A pseudospin-7/2 Bose gas with collision energies 5, 0, 5, 1: bounds for all particle numbers

N bosons share the 8 states of a pseudospin f = 7/2, such as the lowest Landau level of a sphere with 7 vortices. With n_F the number of pairs of total spin F = 1, 3, 5, 7,
H = 5 n₁ + 5 n₅ + n₇.
Bound the ground-state energy E_N for every N, and the energy per pair e = lim 2E_N/N².

After allowing for any numerical error, bounds are rounded outwards (lower ones down, upper ones up). Gaps and percentages come from the printed numbers.

The energy per pair is linear in the fractions x_F of pairs with each F, and any condensate bounds it from above. In one Zeeman state the x_F are squared Clebsch–Gordan coefficients, and the energies are about 1 for |7/2⟩, 2.846 for |5/2⟩, 1.723 for |3/2⟩ and 2.459 for |1/2⟩. The lowest has x = (0, 0, 0, 1). Among all superpositions of two Zeeman states, the following have the two lowest interior minima. The state √p |5/2⟩ + √(1 − p) |1/2⟩ has (37/13) p² + (1055/429) (1 − p)² + (530/429) p(1 − p), which is at most 1.627 at p = 395/873. The state √p |1/2⟩ + √(1 − p) |−1/2⟩ has (1055/429) p² + (1055/429) (1 − p)² + (3095/858) p(1 − p), which is 665/312 ≤ 2.132 at p = 1/2. A search over all 8 amplitudes finds nothing below the best of these, so e ≤ 1.000, with x ≈ (0, 0, 0, 1.000).

For k = 1, …, 7, the rank-k multipole's square, N + 2 Σ R_k(F) n_F with the 6j symbol R_k(F) = 8{7/2 7/2 F; 7/2 7/2 k}, isn't negative. So G_k = Σ R_k(F) x_F ≥ −1/(N − 1), which tends to 0. Minimizing over the x_F under such conditions bounds e from below. Start from e ≥ 0 at x₃ = 1, and each time impose the violated one that gains most.
1. G₄ = (253 x₁ − 303 x₃ + 309 x₅ + 49 x₇)/693 is −0.437 there. Imposing G₄ ≥ 0 gives e ≥ 0.860, at x₃ = 49/352 and x₇ = 303/352. In its place, G₁ (which was −0.62) would give 0.443 and G₅ (which was −0.013) would give 0.172.
All 7 now hold. As Σ x_F = 1,
5 x₁ + 5 x₅ + x₇ = 303/352 + (63/32) G₄ + (301/88) x₁ + (287/88) x₅,
so for every N, (303/352) N(N − 1) − (63/32) N ≤ 2E_N ≤ N(N − 1).

Unrounded, the best condensate has G₁ ≈ 0.78, G₂ ≈ 0.47, G₃ ≈ 0.21, G₄ ≈ 0.071, G₅ ≈ 0.016, G₆ ≈ 0.0023, G₇ ≈ 0.00016. Its excess of 0.14 over 0.86 comes from the certificate's terms (multiplier times value in the unrounded state), led by (63/32)·0.0707 for G₄ (99%). The other 1% is rounding.

Any q of the bosons have at least the q-particle ground energy, so that energy per pair also bounds e. It can be taken for the plain H, or after subtracting the best multiples of the G_k.
q | levels | e ≥, plain | e ≥, with G_k | gap | time
2 | 4 | 0.000 | 0.860 | 10% | <1 ms
3 | 10 | 0.689 | 0.921 | 5.8% | 30 ms
4 | 24 | 0.999 | 0.999 | 0.073% | 40 ms
6 | 94 | 0.999 | 0.999 | 0.073% | 50 ms
8 | 289 | 0.999 | 0.999 | 0.073% | 90 ms
Gaps are shares of 85/36 − 1.000, the gain over the mean pair energy. So 0.999 ≤ e ≤ 1.000, with the lower bound from the row q = 4, whose own certificate isn't printed.

At finite N, the bounds on E_N are:
N | ≥ (same certificate) | ≥ (linear program at this N) | ≤ (diagonalization) | ≤ (condensate)
6 | 7.0 | 7.0 | 15.0 | 15.0
8 | 16.2 | 16.2 | 28.0 | 28.0
9 | 22.1 | 22.1 | 36.0 | 36.0
12 | 45.0 | 45.0 | 66.0 | 66.0
16 | 87.5 | 87.5 | 120.0 | 120.0